Two equal rooms joined by two doors

The hard box 0 < x < 22, 0 < y < 10 has a thin hard wall at x = 11, open for 0 < y < 1 and 5 < y < 10. Bound the lowest levels of the continuum −∇².

Bounds, including those on the lowest level's shift, are rounded outwards (lower ones down, upper ones up). Gaps and the shift come from the printed numbers.

Without the wall, the first levels are 73π²/6050 = 0.1191 and 221π²/12100 = 0.18026302. With the doors shut, the first is 221π²/12100 = 0.18026302. At energy E, the mode sin qy with q = mπ/10 has κ = √(q² − E), and with unit value at the wall and zero at both ends, its slope drops there by D = 2κ coth 11κ.

Weinstein's method lowers the levels by relaxing ψ = 0 on the wall to the single condition ∫gψ dy = 0. Take g = 1 on (1.25, 4.75) and 6 on (4.75, 5), so that G = ∫g sin qy dy = [cos(5q/4) + 5 cos(19q/4) − 6 cos(5q)]/q. At E = 0.163:

m | κ | D | G | G²/D ≤
1 | 0.25358i | −1.380 | 4.1895 | −12.71
2 | 0.48144 | 0.9629 | 2.815 | 8.23
3 | 0.8516 | 1.703 | −0.832 | 0.41
4 | 1.190 | 2.380 | −0.991 | 0.42
5 | 1.518 | 3.036 | 0.974 | 0.32
6 | 1.841 | 3.682 | 0.444 | 0.06
7 | 2.1617 | 4.323 | −1.608 | 0.60
8 | 2.4806 | 4.961 | −1.176 | 0.28
9 | 2.7985 | 5.597 | 0.822 | 0.13
10 | 3.1155 | 6.231 | 0.559 | 0.06

The later terms add at most 1.85, for a total of at most −0.35. A negative total means that the constraint removes the one level below E, so λ₁ ≥ 0.163. From above, let ψ solve −∇²ψ = Eψ in each room. Across the doors it is piecewise linear, with 0 at the ends and 0 at 0.5, 5 at 5.5 and 6 at 7.5. Its transform is F = [−10 sin(5q) + 19/2 sin(11q/2) + 29/10 sin(15q/2)]/q². At E = 0.166:

m | κ | D | F | F²D ≤
1 | 0.25943i | −1.7524 | 14.5259 | −369.7
2 | 0.4783 | 0.9567 | −14.782 | 209.1
3 | 0.8499 | 1.700 | 4.037 | 27.8
4 | 1.189 | 2.378 | 3.536 | 29.8
5 | 1.517 | 3.034 | −2.161 | 14.2
6 | 1.8404 | 3.681 | −1.347 | 6.7
7 | 2.161 | 4.322 | 0.752 | 2.5
8 | 2.480 | 4.960 | 1.430 | 10.2
9 | 2.798 | 5.596 | −0.808 | 3.7
10 | 3.115 | 6.230 | −1.256 | 9.9

The later terms add at most 43.2, for a total of at most −12.6. This has the sign of ∫|∇ψ|² − Eψ², so λ₁ ≤ 0.166. With several functions of each kind the sums become matrices, whose negative eigenvalues count the levels. The first row below starts afresh, with a constant g on each piece of wall and a single hat function in each door, and later rows subdivide these, most finely near the wall's tips. Levels that the first row already fixes to within 0.05% are left out.

functions g, ψ | λ₁ | λ₃ | λ₅ | λ₁'s gap/shift | time
1, 2 | 0.158 to 0.170 | 0.325 to 0.364 | 0.4648 to 0.4661 | 76% | 0.2 s
6, 5 | 0.1641 to 0.1653 | 0.3460 to 0.3504 | 0.4653 to 0.4660 | 7.6% | 90 ms
12, 12 | 0.16445 to 0.16468 | 0.3470 to 0.3478 | 0.4654 to 0.4656 | 1.5% | 0.1 s
22, 27 | 0.164533 to 0.164560 | 0.3472 to 0.3474 | 0.4654 to 0.4655 | 0.17% | 0.3 s

The shift of λ₁ from the shut room is 0.01570 to 0.01574, and the table divides by the first. This shift is also the splitting from the lowest odd state, since that ignores the doors.